Exactly solvable pieces for the SU(3) Heisenberg model on the triangle-decorated triangular lattice, J = (3/4, 1)

SU(3) spins, each with three colours, sit on the infinite triangular lattice with an extra site joined to both ends of every bond. Its 2D cell has four sites (A, B1 to B3), and A(1,0) is A shifted by (1,0) cells. Each cell's nine bonds form two symmetry classes:
class 1, J₁ = 3/4: A–A(1,0), A–A(0,1), A–A(1,−1) (original bonds, making a connected net)
class 2, J₂ = 1: A–B1, A–B1(1,−1), A–B2, A–B2(0,1), A–B3, A–B3(−1,0) (making a connected net)
H = Σ J Pᵢⱼ counts each bond once, and Pᵢⱼ swaps two sites' colours. Bound the ground-state energy per site, e.

Decimal bounds are rounded outwards (lower ones down, upper ones up). Gaps and percentages come from the printed numbers.

Let pₖ be the mean of ⟨P⟩ over class k. The classes have 3/4 and 3/2 bonds per site, so e = (9/16)p₁ + (3/2)p₂. An operator inequality on a small piece, averaged over its symmetry copies, constrains p₁ and p₂ in any state. Minimizing e under such constraints gives a lower bound. A piece's sites are numbered as listed. The sum C of all swaps within a set equals Σ (column − row) over the boxes of its Young diagram, which has at most three rows, and subsets' diagrams combine by the Littlewood–Richardson rule. Diagrams are given by row lengths, in the order of the C terms.

Single bonds allow −1 ≤ p₁, p₂ ≤ 1, so e ≥ −33/16, with the optimum p = (−1, −1).

Stars.
(a) On the six-arm star {A, B1, B2, B3, B2(0,1), B3(−1,0), B1(1,−1)}, P₁₂+P₁₃+P₁₄+P₁₅+P₁₆+P₁₇ = C(1…7) − C(2…7) has minimum −2, at [3,3,1] [3,3] (C = 1, 3), [4,2,1] [4,2] (C = 3, 5) and [5,1,1] [5,1] (C = 7, 9), and next −1. Its six bonds of class 2 give 6p₂ ≥ −2, which the last optimum's −6 violates.
(b) On the twelve-arm star {A, B1, B2, B3, A(1,0), A(−1,0), A(0,1), A(0,−1), B2(0,1), B3(−1,0), A(1,−1), A(−1,1), B1(1,−1)}, P₁₂+P₁₃+P₁₄+P₁₅+P₁₆+P₁₇+P₁₈+P₁₉+P₁,₁₀+P₁,₁₁+P₁,₁₂+P₁,₁₃ = C(1…13) − C(2…13) has minimum −2, at [6,6,1] [6,6] (C = 22, 24), [7,5,1] [7,5] (C = 24, 26), [8,4,1] [8,4] (C = 28, 30) and others, and next −1. Its six class-1 and six class-2 bonds give 6p₁ + 6p₂ ≥ −2, which the last optimum's −12 violates.
By (a) and (b), e = (5/32)(6p₂) + (3/32)(6p₁ + 6p₂) ≥ −5/16 − 3/16 = −1/2, now at p = (0, −1/3).

Simplices gain nothing, as p = (0, −1/3) still satisfies both inequalities kept for these pieces: 3p₁ ≥ −3, from equal weights on the triangle {A, A(1,0), A(0,1)}; and p₁ + 2p₂ ≥ −3, from equal weights on the triangle {A, B3, A(1,0)}.

Complete multipartite pieces.
(c) On the square {A, A(1,0), B3, A(0,1)} (opposite corners first), P₁₃+P₁₄+P₂₃+P₂₄ = C(1…4) − C(3,4) − C(1,2) has minimum −2, at [2,1,1] [2] [1,1] (C = −2, 1, −1) and [2,2] [2] [2] (C = 0, 1, 1), up to swapping like groups of sites, and next 0, for example at [2,1,1] [1,1] [1,1] (C = −2, −1, −1). Its bonds 1–4, 2–4 (class 1) and 1–3, 2–3 (class 2) give 2p₁ + 2p₂ ≥ −2, which the last optimum's −2/3 satisfies.
They gain nothing, as p = (0, −1/3) still satisfies all 3 inequalities kept for these pieces. The others are 4p₁ ≥ −2, from equal weights on the square {A, A(1,0), A(0,1), A(1,−1)} (opposite corners first); and 4p₁ + 2p₂ ≥ −3, from equal weights on the complete bipartite graph of 2 + 3 sites {A, A(1,0), B3, A(0,1), A(1,−1)}.

Pieces with weighted inner bonds gain nothing, as p = (0, −1/3) still satisfies all 24 inequalities kept for these pieces, which aren't listed here.

Trial states give upper bounds.
A group of n sites, antisymmetrized in n colours, has P = −1 inside. Between groups of n and m sites with s colours in common, ⟨P⟩ = s/(nm).
Colour {A, B1, B3(−1,0)} with 1,2,3 and {B2} with 1, and repeat in every cell. Then p₁ = 1/3 and p₂ = (2 × (−1) + 4 × 1/3)/6 = −1/9, so e ≤ 1/48 < 0.0209.
Random colours have e = 11/16, and the trial state gains 2/3 on that.

Each row keeps the pieces above it, except in the last column. Gaps run from the exact fractions above to the 1/48 of the trial state, relative to that gain.
pieces added | inequalities kept for these pieces (the strongest for each left side) | e ≥ | gap | e ≥ from these and single bonds
single bonds | 4 | −2.0625 | 313% | −2.0625
stars | 7 | −0.5000 | 78% | −0.5000
simplices | 2 | −0.5000 | 78% | −2.0625
complete multipartite pieces | 3 | −0.5000 | 78% | −1.5000
pieces with weighted inner bonds | 24 | −0.5000 | 78% | −1.3125
The last column also rests on:
  −p₁ + 4p₂ ≥ −3, from weights 2 (1–2, 1–3) and −1 (2–3) on the triangle {B1, A, A(−1,1)}
  4p₁ + 4p₂ ≥ −4, from weights 2 (3–4, 3–5) and 1 (1–2, 1–3, 1–4, 1–5) on the 5-site piece {A, B1, A(0,−1), B2, A(−1,0)}
  for complete multipartite pieces, e = (15/16)p₂ + (9/32)(2p₁ + 2p₂) ≥ −15/16 − 9/16 = −3/2
  for pieces with weighted inner bonds, e = (3/16)(−p₁ + 4p₂) + (3/16)(4p₁ + 4p₂) ≥ −9/16 − 3/4 = −21/16
Of the inequalities kept in all rows together, 27 aren't printed above, as no bound in the table needs them.

So −0.5000 ≤ e ≤ 0.0209. The trial state leaves slack 4/3 in (a) and 10/3 in (b). Multiplied by 5/32 and 3/32, that is 40% and 60% of the gap of 25/48. With e ≤ 1/48, single bonds and the lettered inequalities force −0.556 ≤ p₁ ≤ 0.926; −0.334 ≤ p₂ ≤ 0.223.

With unweighted pieces alone, the bound depends on the number of colours as follows:
colours | inequalities that decide | e ≥
2 | 6p₂ ≥ −1 (six-arm star); p₁ + 2p₂ ≥ 0 (triangle) | −1/16
3 | 6p₂ ≥ −2 (six-arm star); 6p₁ + 6p₂ ≥ −2 (twelve-arm star) | −1/2
4 | 6p₂ ≥ −3 (six-arm star); 6p₁ + 6p₂ ≥ −3 (twelve-arm star) | −3/4
5 | 6p₂ ≥ −4 (six-arm star); 6p₁ + 6p₂ ≥ −4 (twelve-arm star) | −1
6 | 6p₂ ≥ −5 (six-arm star); 6p₁ + 6p₂ ≥ −5 (twelve-arm star) | −5/4
8 | p₂ ≥ −1 (bond); 6p₁ + 6p₂ ≥ −7 (twelve-arm star) | −51/32